Exactly solvable pieces for the mixed-spin (2, 1) Heisenberg model on a bond-depleted body-centred cubic lattice, J = (1/2, 1, −1, 1)

Spins 2 (A sites) and 1 (B sites) sit on an infinite body-centred cubic lattice with 3/16 of its bonds removed. Its 3D cell has four sites (A, B1 to B3), and B1(1,−1,0) is B1 shifted by (1,−1,0) cells. Each cell's 13 bonds form four symmetry classes:
class 1, J₁ = 1/2: A–B1, A–B1(1,−1,0), A–B2, A–B2(−1,0,−1), A–B3(0,−1,0), A–B3(0,0,−1) (making separate nets)
class 2, J₂ = 1: B1–B2(−1,0,0), B1–B3, B2–B3 (making chains)
class 3, J₃ = −1: A–A(1,0,0) (making chains)
class 4, J₄ = 1: B1–B1(1,0,0), B2–B2(1,0,0), B3–B3(1,0,0) (making chains)
H = Σ J Sᵢ·Sⱼ counts each bond once, with ħ = 1. Bound the ground-state energy per site, e.

Decimal bounds are rounded outwards (lower ones down, upper ones up). Gaps and percentages come from the printed numbers.

Let cₖ be the mean of ⟨S·S⟩ over class k. The classes have 3/2, 3/4, 1/4 and 3/4 bonds per site, so e = (3/4)c₁ + (3/4)c₂ − (1/4)c₃ + (3/4)c₄. An operator inequality on a small piece, averaged over its symmetry copies, constrains c₁, c₂, c₃ and c₄ in any state. Minimizing e under such constraints gives a lower bound. A piece's sites are numbered as listed, and a sum of spins shares its letter with its quantum number.

Single bonds allow −3 ≤ c₁ ≤ 2 for spins 1 and 2, −2 ≤ c₂, c₄ ≤ 1 for spins 1 and 1 and −6 ≤ c₃ ≤ 4 for spins 2 and 2, so e ≥ −25/4, with the optimum c = (−3, −2, 4, −2).

Stars.
(a) On the six-arm star {B1, B3, B1(1,0,0), B1(−1,0,0), B2(−1,0,0), A, A(−1,1,0)}, K = S₂+…+S₇ and T = S₁+K give S₁·K = (1/2)T(T+1) − (1/2)K(K+1) − 1, with minimum −9 at (K, T) = (8, 7) (next −8 at (7, 6), then −7 at (6, 5)). Its bonds 1–6, 1–7 (class 1), 1–2, 1–5 (class 2) and 1–3, 1–4 (class 4) give 2c₁ + 2c₂ + 2c₄ ≥ −9, which the last optimum's −14 violates.
By c₃ ≤ 4 and (a), e = (1/4)(−c₃) + (3/8)(2c₁ + 2c₂ + 2c₄) ≥ −1 − 27/8 = −35/8, now at c = (−2, −1, 4, −3/2).

Complete multipartite pieces.
(b) On the complete bipartite graph of 2 + 3 sites {B1, B2, B1(1,0,0), B2(−1,0,0), A}, K = S₁+S₂, L = S₃+S₄+S₅ and T = K+L give K·L = (1/2)T(T+1) − (1/2)L(L+1) − (1/2)K(K+1), with minimum −10 at (K, L, T) = (2, 4, 2) (next −8 at (2, 3, 1)). Its bonds 1–5, 2–5 (class 1), 1–4, 2–3 (class 2) and 1–3, 2–4 (class 4) give 2c₁ + 2c₂ + 2c₄ ≥ −10, which the last optimum's −9 satisfies.
They gain nothing, as c = (−2, −1, 4, −3/2) still satisfies all 11 inequalities kept for these pieces. The others aren't listed here.

Trial states give upper bounds.
Put B1 and B2 down and A and B3 up, reversing with each step along the first, second or third axis. Then 6 of 6, 3 of 3, 1 of 1 and 3 of 3 bonds are antiparallel, so c = (−2, −1, −4, −1) and e ≤ −2.
On each antiparallel bond of class 1, 2 or 4, with i up and j down, now apply exp(−2iθ SˣᵢSʸⱼ), and write s = sin θ, u = cos θ. These gates commute, and a partner of spin S shortens a site's mean spin by u^(2S). Summing 2S over a site's partners gives m = 12 (A) and 16 (B1, B2, B3). With g = uᵐ⁻¹, a gated bond's ⟨S·S⟩ is multiplied by gᵢgⱼ + s(gᵢ + gⱼ), and any other's by u^(2S) for each partner that its ends don't share:
  c₁ = −2u²⁶ − 2su¹¹ − 2su¹⁵
  c₂ = −u³⁰ − 2su¹⁵
  c₃ = −4u²⁴
  c₄ = −u³⁰ − 2su¹⁵
At s = 0.09, c ≈ (−2.1408, −1.0545, −3.6281, −1.0545) and e ≤ −2.2803.

Each row keeps the pieces above it, except in the last column. Gaps run from the exact fractions above to the −2.2803 of the gated state, relative to its magnitude.
pieces added | inequalities kept for these pieces (the strongest for each left side) | e ≥ | gap | e ≥ from these and single bonds
single bonds | 8 | −6.2500 | 174% | −6.2500
stars | 21 | −4.3750 | 92% | −4.3750
complete multipartite pieces | 11 | −4.3750 | 92% | −4.7500
The last column also rests on:
  for complete multipartite pieces, e = (1/4)(−c₃) + (3/8)(2c₁ + 2c₂ + 2c₄) ≥ −1 − 15/4 = −19/4
Of the inequalities kept in all rows together, 30 aren't printed above, as no bound in the table needs them.

So −4.3750 ≤ e ≤ −2.2803. The gated state leaves slack 7.6281 in c₃ ≤ 4 and 0.5004 in (a). Multiplied by 1/4 and 3/8, that is 91% and 9% of the gap of 2.0947. With e ≤ −2.2803, the inequalities above force c₃ ≥ −4.379.